A particle in a convex octagon

The vertices are A(2, 0), B(4, 0), C(6, 1), D(7, 3), E(6, 5), F(3, 6), G(0, 3) and H(0, 2). Bound the lowest eigenvalue λ of the continuum −∇² with hard walls.

Bounds are rounded outwards (lower ones down, upper ones up), and mean energies are rounded up. Gaps and errors come from the printed bounds.

Each side has a linear function d that vanishes on it, and a point's distance from it is d/|∇d|.

side | function | length | value at (4, 3) | length/distance
AB | d₁ = y | 2 | 3 | 2/3
BC | d₂ = 2y + 4 − x | √5 | 6 | 5/6
CD | d₃ = y + 11 − 2x | √5 | 6 | 5/6
DE | d₄ = 17 − 2x − y | √5 | 6 | 5/6
EF | d₅ = 21 − x − 3y | √10 | 8 | 5/4
FG | d₆ = x + 3 − y | 3√2 | 4 | 3/2
GH | d₇ = x | 1 | 4 | 1/4
HA | d₈ = x + y − 2 | 2√2 | 5 | 4/5

The area is S = 29, the perimeter P = 19.942, and the last column adds up to Q = 6.9667. As 4d₂ + d₅ + 5d₆ = 52, the inradius is R ≤ 52/(4√5 + √10 + 5√2) ≤ 2.712. With j = 2.4048255… the first zero of J₀, the classical inequalities for convex regions give:

name | inequality | bound
Hersch | λ ≥ (π/2R)² | 0.3354
Makai | λ ≥ (πP/4S)² | 0.2916
Faber–Krahn | λ ≥ πj²/S | 0.6264
Pólya–Szegő | λ ≤ j²Q/2S | 0.6947
Pólya | λ ≤ (πP/2S)² | 1.167

Next, |∇ψ|² = (1/5)(∂xψ + ∂yψ)² + (1/8)(∂xψ + 2∂yψ)² + (3/40)(3∂xψ − 2∂yψ)². The longest chords in these directions are (9/2)×(1, 1) (between E and (3/2, 1/2)), (19/7)×(1, 2) (between A and (33/7, 38/7)) and (8/5)×(3, −2) (between C and (6/5, 21/5)). On a chord t×v, the squared derivative along v costs at least π²/t², so λ ≥ π²(4/405 + 49/2888 + 15/512) ≥ 0.5540.

Barta's bound is the infimum of −∇²φ/φ for a positive φ. With φ = d₁^0.4 d₂^0.3 d₃^0.7 d₄^0.5 d₅^0.6 d₆^0.7 d₇^0.4 d₈^0.7 that ratio is

0.24/d₁² + 1.05/d₂² + 1.05/d₃² + 1.25/d₄² + 2.4/d₅² + 0.42/d₆² + 0.24/d₇² + 0.42/d₈² − 0.48/(d₁d₂) − 0.56/(d₁d₃) + 0.4/(d₁d₄) + 1.44/(d₁d₅) + 0.56/(d₁d₆) − 0.56/(d₁d₈) − 1.68/(d₂d₃) + 1.8/(d₂d₅) + 1.26/(d₂d₆) + 0.24/(d₂d₇) − 0.42/(d₂d₈) − 2.1/(d₃d₄) + 0.84/(d₃d₅) + 2.94/(d₃d₆) + 1.12/(d₃d₇) + 0.98/(d₃d₈) − 3/(d₄d₅) + 0.7/(d₄d₆) + 0.8/(d₄d₇) + 2.1/(d₄d₈) − 1.68/(d₅d₆) + 0.48/(d₅d₇) + 3.36/(d₅d₈) − 0.56/(d₆d₇) − 0.56/(d₇d₈).

Exact Bernstein coefficients on 11 triangles show it to be at least 0.49. At (3.6, 2.4), where d = (2.4, 5.2, 6.2, 7.4, 10.2, 4.2, 3.6, 4), it is 0.4911. This bound is below Faber–Krahn's.

Crouzeix–Raviart elements prove λ₂ ≥ 1.48, so Temple's bound is mean − variance/(1.48 − mean). The trial states are d₁d₂d₃d₄d₅d₆d₇d₈ times a polynomial. The mean energy and variance below belong to the polynomial that is best for Temple, and Rayleigh's upper bound has its own.

degree | terms | mean | variance | Temple | Rayleigh | gap/Rayleigh | time
0 | 1 | 0.7745 | 0.2482 | 0.4226 | 0.7745 | 45% | 10 ms
1 | 3 | 0.7838 | 0.2504 | 0.4241 | 0.7304 | 42% | 10 ms
2 | 6 | 0.74651 | 0.2208 | 0.4454 | 0.6816 | 35% | 20 ms
4 | 15 | 0.74322 | 0.1855 | 0.4914 | 0.6596 | 26% | 20 ms
6 | 28 | 0.7284 | 0.1539 | 0.5236 | 0.6533 | 20% | 30 ms
8 | 45 | 0.7134 | 0.1282 | 0.5461 | 0.6514 | 16% | 60 ms

Lehmann–Goerisch with 951 quintic finite-element functions gives 0.6500796 ≤ λ ≤ 0.6500813. Measured from the latter, Temple's error at degree 8 is about 79 times Rayleigh's. At B, with 153.4°, ψ grows as r^1.17, but these polynomials as r².